Free energy of the repulsive lattice gas on the Shastry–Sutherland lattice with two types of bond

The infinite Shastry–Sutherland lattice has sites A, B, C and D in each cell (x,y). With a bare letter meaning cell 0, the bonds of type 1 are the translates of A–B, A–B(−1,0), A–C, A–C(0,−1), B–D, B–D(0,−1), C–D and C–D(−1,0); those of type 2 are the translates of A–D(−1,−1) and B–C. Each site holds n = 0 or 1 particles. The Boltzmann weight has a factor (1/2)^(nᵢnⱼ) for each bond of type 1, (1/8)^(nᵢnⱼ) for each bond of type 2 and 6^nᵢ for each site. Z sums these weights on a box of N sites with free boundaries. Bound p = lim (ln Z)/N, which is −βf per site.

Bounds are rounded outwards (lower ones down, upper ones up). Gaps and percentages come from the printed numbers.

Give the states 0, 1 independent probabilities (4/7, 3/7) on every site. By Gibbs–Bogoliubov, p is at least any state's entropy plus its mean log weight, here 0.6829 + (18/49) ln(1/2) + (9/98) ln(1/8) + (3/7) ln 6, so p ≥ 1.0052.

Order the sites by y, then x, then letter, and write the weight as a product of one factor W per site, which depends on that site and on a few earlier ones, its shield. Summing over the last site turns its W into a number R(shield), and so on backwards, so each site multiplies Z by between min R and max R. Moving a positive factor from some sites in one W to their translates in another leaves p unchanged, and can make R more even. Each site is numbered 0, and its shield 1, 2, … is the first k of its list, but always includes those before the semicolon, with which it interacts.
A: B(−1,0), C(0,−1), D(−1,−1); D(−1,0), D(0,−1), C(1,−1), D(1,−1), D(−2,0), C(2,−1)
B: A, D(0,−1); D(−1,0), C(1,−1), D(1,−1), C(2,−1), D(−2,0), D(2,−1), C(−1,0)
C: B, A, D(−1,0); D(1,−1), D(0,−1), D(−2,0), C(1,−1), C(−1,0), C(2,−1)
D: C, B; D(1,−1), D(−1,0), D(0,−1), C(1,−1), C(2,−1), D(2,−1), D(−2,0)

With nothing moved, only the sites that interact with site 0 matter.
A: W = (1/2)^(n₀n₁ + n₀n₂) · (1/8)^(n₀n₃) · 6^n₀, so R(000) = 1 + 6 = 7, R(001) = 1 + 3/4 = 7/4, R(010) = R(100) = 1 + 3 = 4, R(011) = R(101) = 1 + 3/8 = 11/8, R(110) = 1 + 3/2 = 5/2, R(111) = 1 + 3/16 = 19/16.
B: W = (1/2)^(n₀n₁ + n₀n₂) · 6^n₀, so R(00) = 1 + 6 = 7, R(01) = R(10) = 1 + 3 = 4, R(11) = 1 + 3/2 = 5/2.
C: W = (1/2)^(n₀n₂ + n₀n₃) · (1/8)^(n₀n₁) · 6^n₀, so R(000) = 1 + 6 = 7, R(001) = R(010) = 1 + 3 = 4, R(011) = 1 + 3/2 = 5/2, R(100) = 1 + 3/4 = 7/4, R(101) = R(110) = 1 + 3/8 = 11/8, R(111) = 1 + 3/16 = 19/16.
D: W = (1/2)^(n₀n₁ + n₀n₂) · 6^n₀, so R(00) = 1 + 6 = 7, R(01) = R(10) = 1 + 3 = 4, R(11) = 1 + 3/2 = 5/2.
Hence 19/16 × 5/2 × 19/16 × 5/2 ≤ e^(4p) ≤ 7 × 7 × 7 × 7, and 0.544 ≤ p ≤ 1.946.

At k = 2, move factors from 2 of A to 0 of C; 3 of A to 0 of D; 2 of B to 0 of D; 2 of C to 0 of A; 1 of C to 0 of B; 1 of D to 0 of C; 2,3 of A to 0,3 of C and 1,2 of C to 0,1 of B.
A: W = (1/2)^(n₀n₁ + n₀n₂ + n₂n₃) · (1/8)^(n₀n₃) · 6^n₀ · (8/5)^n₂ · 3^n₃ · (8/15)^n₀, so R(000) = R(001) = 1 + 16/5 = 21/5, R(010) = 8/5 + 64/25 = 104/25, R(011) = R(110) = 12/5 + 12/25 = 72/25, R(100) = 1 + 8/5 = 13/5, R(101) = 3 + 3/5 = 18/5, R(111) = 12/5 + 6/25 = 66/25.
B: W = (1/2)^(n₀n₂) · 6^n₀ · (10/7)^n₂ · (2/7)^n₀, so R(00) = R(10) = 1 + 12/7 = 19/7, R(01) = R(11) = 10/7 + 60/49 = 130/49.
C: W = (1/2)^(n₀n₂ + n₁n₂) · (1/8)^(n₀n₁) · 6^n₀ · (5/8)^n₀ · (15/8)^n₂ · (7/2)^n₁ · (4/5)^n₀, so R(000) = R(001) = 1 + 3 = 4, R(010) = R(011) = 15/8 + 45/16 = 75/16, R(100) = R(101) = 7/2 + 21/16 = 77/16, R(110) = R(111) = 105/32 + 315/512 = 1995/512.
D: W = (1/2)^(n₀n₁ + n₀n₂) · 6^n₀ · (1/3)^n₀ · (7/10)^n₀ · (5/4)^n₁, so R(00) = 1 + 7/5 = 12/5, R(01) = 1 + 7/10 = 17/10, R(10) = 5/4 + 7/8 = 17/8, R(11) = 5/4 + 7/16 = 27/16.
Hence 13/5 × 130/49 × 1995/512 × 27/16 ≤ e^(4p) ≤ 21/5 × 19/7 × 77/16 × 12/5, and 0.953 ≤ p ≤ 1.221.

Next, arbitrary moved factors are optimized for each side separately, the lower one by a local search. The upper bound is then the Markov entropy decomposition, which replaces the entropy per site by that of a site given its shield. Gaps are relative to Δ = p − 0.9825, the gain over uniformly random states, which is 0.100 at the midpoint of the best bounds.
k | shield states | p ≥ | p ≤ | gap/Δ | time
2 | 24 | 1.068 | 1.099 | 31% | 0.2 s
3 | 32 | 1.075 | 1.091 | 16% | 0.1 s
4 | 64 | 1.0796 | 1.0854 | 5.8% | 0.2 s
5 | 128 | 1.0819 | 1.0835 | 1.6% | 0.3 s
6 | 256 | 1.08248 | 1.08304 | 0.56% | 0.4 s
7 | 512 | 1.08266 | 1.08286 | 0.20% | 0.7 s
8 | 1,024 | 1.082716 | 1.082811 | 0.095% | 2 s
9 | 2,048 | 1.082754 | 1.082773 | 0.019% | 10 s

The Bethe approximation, 1.0955, lies 13% of Δ above the best upper bound. At k = 7, the upper bound is 1.946 with nothing moved, 1.1933 with one-site factors, 1.08414 with pairs, 1.08290 with triples and 1.08286 with four-site factors, as with all factors.

The local distribution that attains the k = 9 upper bound has, uncertified, ⟨nᵢnⱼ⟩ = 0.169 on type 1, ⟨nᵢnⱼ⟩ = 0.090 on type 2 and ⟨nᵢ⟩ = 0.439, against 0.184, 0.184 and 0.429 in the product state. With the weight 6^(nᵢ) changed to w^(nᵢ), the bounds on p are these.
w | product state ≥ | k = 7 ≥ | k = 7 ≤
5/2 | 0.672 | 0.73589 | 0.73608
4 | 0.840 | 0.91276 | 0.91295
5 | 0.928 | 1.00428 | 1.00448
6 | 1.005 | 1.08266 | 1.08286
8 | 1.132 | 1.21289 | 1.21308
10 | 1.238 | 1.31940 | 1.31960
20 | 1.602 | 1.68090 | 1.68110